Moment hierarchy for a compass-type model on the hexaboride net, K = (1, 1)

Spins 1/2 with Pauli matrices σ = (X, Y, Z) sit on the infinite hexaboride net (octahedra joined into a cubic array). Its 3D cell has six sites (A1 to A6), and A4(1,0,0) is A4 shifted by (1,0,0) cells. Each cell's 15 bonds form two symmetry classes:
class 1, K₁ = 1: x-bonds A1–A2, A1–A3, A1–A5, A1–A6, A2–A3, A2–A4, A2–A5, A3–A4, A3–A6, A4–A5, A4–A6, A5–A6 (making octahedra)
class 2, K₂ = 1: y-bonds A1–A4(1,0,0), A2–A6(0,0,1), A3–A5(0,1,0) (making dimers)
H = Σ K σᵞᵢσᵞⱼ counts each bond once. Here γ is the bond's own axis. Bound the ground-state energy per site, e.

Bounds and proved ranges are rounded outwards (lower ends down, upper ends up). Gaps and percentages come from the printed numbers.

Let k₁, k₂ be the means of ⟨σᵞσᵞ⟩ over each class. Then e = 2k₁ + 0.5 k₂. Squares give a first bound. Products are symmetrized, so that anticommuting strings cancel, and a string outside H is bounded by ±1.
Call A1 site 0 and A2, A3, A5, A6, A4(1,0,0) sites 1 to 5, with T₁ = X₀X₁+X₀X₂+X₀X₃+X₀X₄ and T₂ = Y₀Y₅. For V = 1.82 + 0.72 T₁ + T₂,
  0 ≤ V² = 3.3124 + 2.6208 T₁ + 3.64 T₂ + 0.5184 T₁² + 1.44 T₁T₂ + T₂².
On average T₁ = 4k₁, T₂ = k₂, T₁² ≤ 8 + 8k₁, T₁T₂ = 0 and T₂² = 1, so 14.6304 k₁ + 3.64 k₂ ≥ −8.4596.
Multiplying by 0.1367 gives e ≥ −1.15643 + R, with the remainder R = 0.00003 k₁ + 0.00242 k₂ (rounded away from zero). Since k₁ ≥ −1 and k₂ ≥ −1, R ≥ −0.00245. So e ≥ −1.1589.

Any state bounds e from above. These repeat a unit along the given cell vectors, perhaps with commuting or disjoint gates on top, so that interval arithmetic can evaluate them on the infinite lattice.
optimized unit | repeated by | e ≤
six unentangled spins | (1,0,0) (0,1,0) (0,0,1) | −0.8333
six spins with 15 commuting gates exp(−iθSᶻSᶻ), one a bond, in local axes | (1,0,0) (0,1,0) (0,0,1) | −0.875 + 10⁻⁶
one 12-site cluster | (1,1,0) (1,0,1) (0,1,1) | −0.8472
one 12-site cluster joined by three 4-site gates | (1,0,0) (0,1,1) (0,1,−1) | −0.8853

The matrix ⟨P†Q⟩ over any list of operators is positive semidefinite in every state. A ground state averaged over symmetries keeps its energy, so entries can be equated under translations and 48 point operations, and many vanish or coincide by spin symmetries and time reversal. Optimizing over the remaining entries, or moments, is a semidefinite program, whose dual certificate is verified in interval arithmetic. The list is centred on A1, with 1 included, and reach is the sum of an operator's sites' distances from the centre, in bonds. For example, with A1, A2, A4(1,0,0), A3 as sites 0 to 3, the matrix's real part includes
P \ Q | X₀ | X₁ | X₃ | iZ₀Y₂
X₀ | 1 | k₁ | k₁ | k₂
X₁ | k₁ | 1 | k₁ | 0
X₃ | k₁ | k₁ | 1 | 0
iZ₀Y₂ | k₂ | 0 | 0 | 1

rung | operators added (how many) | moments | e ≥ | relative gap to −0.8853 | uncertified k₁, k₂ | seconds
1 | X, Y, Z to reach 1 (18); H's own bond strings to reach 1 (5) | 3 | −1.1578 | 31% | −0.44, −0.55 | <0.1
2 | X, Y, Z to reach 6 (639); H's own bond strings to reach 9 (227) | 322 | −1.0750 | 21% | −0.33, −0.82 | 0.5
3 | other Pauli strings on bonds to reach 12 (3584) | 327 | −1.0190 | 15% | −0.33, −0.70 | 0.6
4 | products of spins two steps apart to reach 7 (1530) | 425 | −0.9642 | 8.9% | −0.31, −0.67 | 0.7
5 | three-spin products to reach 5 (1350) | 491 | −0.9279 | 4.8% | −0.31, −0.60 | 1
6 | H's own bond strings to reach 11 (384); products of spins two steps apart to reach 11 (5652); three-spin products to reach 8 (3348) | 1021 | −0.9268 | 4.7% | −0.31, −0.60 | 9
Three-spin products live on connected triples.

Starting from rung 5's −0.9279, each group of operators is either dropped or extended by one shell, and the extensions' gains were used to choose rung 6:
operators | e ≥ if dropped | next reach (how many) | moments | e ≥ if extended
X, Y, Z | −0.9289 | not run | – | –
H's own bond strings | −0.9365 | 10 (271) | 549 | −0.9278
other Pauli strings on bonds | −0.9306 | not run | – | –
products of spins two steps apart | −0.9311 | 8 (2565) | 527 | −0.9278
three-spin products | −0.9642 | 6 (2214) | 584 | −0.9275
Dropping three-spin products costs most, 0.0363 or 85% of that rung's gap. Of the extensions that were run, that of three-spin products gains most, 0.0004 or 0.94% of that rung's gap. Adding other Pauli strings on bonds gained 0.056 at first, but only 0.0027 of that is lost by dropping them now.

Rung 6 raises the −1.1589 worked out above to −0.9268, with a separate certificate that isn't printed. So −0.9268 ≤ e ≤ −0.8853, which is 0.0520 to 0.0935 below the unentangled state's −0.8333. Diagonalizing 12 sites with periods (1,0,0) (0,1,1) (0,1,−1) gives an uncertified −0.9473, which the lower bound rules out for the infinite lattice. Minimizing and maximizing a mean under rung 5 and e ≤ −0.8853 bounds it too.
symmetry-averaged mean | rung 6, uncertified | best trial state | proved range
k₁ | −0.314 | −0.309 | −0.334 to −0.251
k₂ | −0.598 | −0.533 | −0.764 to −0.437

At other values of K₂, rung 5 and a state with commuting gates, its repeating unit and angles chosen afresh for each row, give these bounds, beside the rung's uncertified means:
K₂ | e ≥ | e ≤ | relative gap | k₁ | k₂
0.25 | −0.7252 | −0.7109 | 2.0% | −0.33 | −0.48
0.5 | −0.7880 | −0.7604 | 3.6% | −0.33 | −0.52
0.75 | −0.8555 | −0.8151 | 5.0% | −0.32 | −0.56
1.25 | −1.0053 | −0.9401 | 6.9% | −0.30 | −0.64
1.5 | −1.0878 | −1.0104 | 7.7% | −0.29 | −0.68
2 | −1.2673 | −1.1666 | 8.6% | −0.26 | −0.76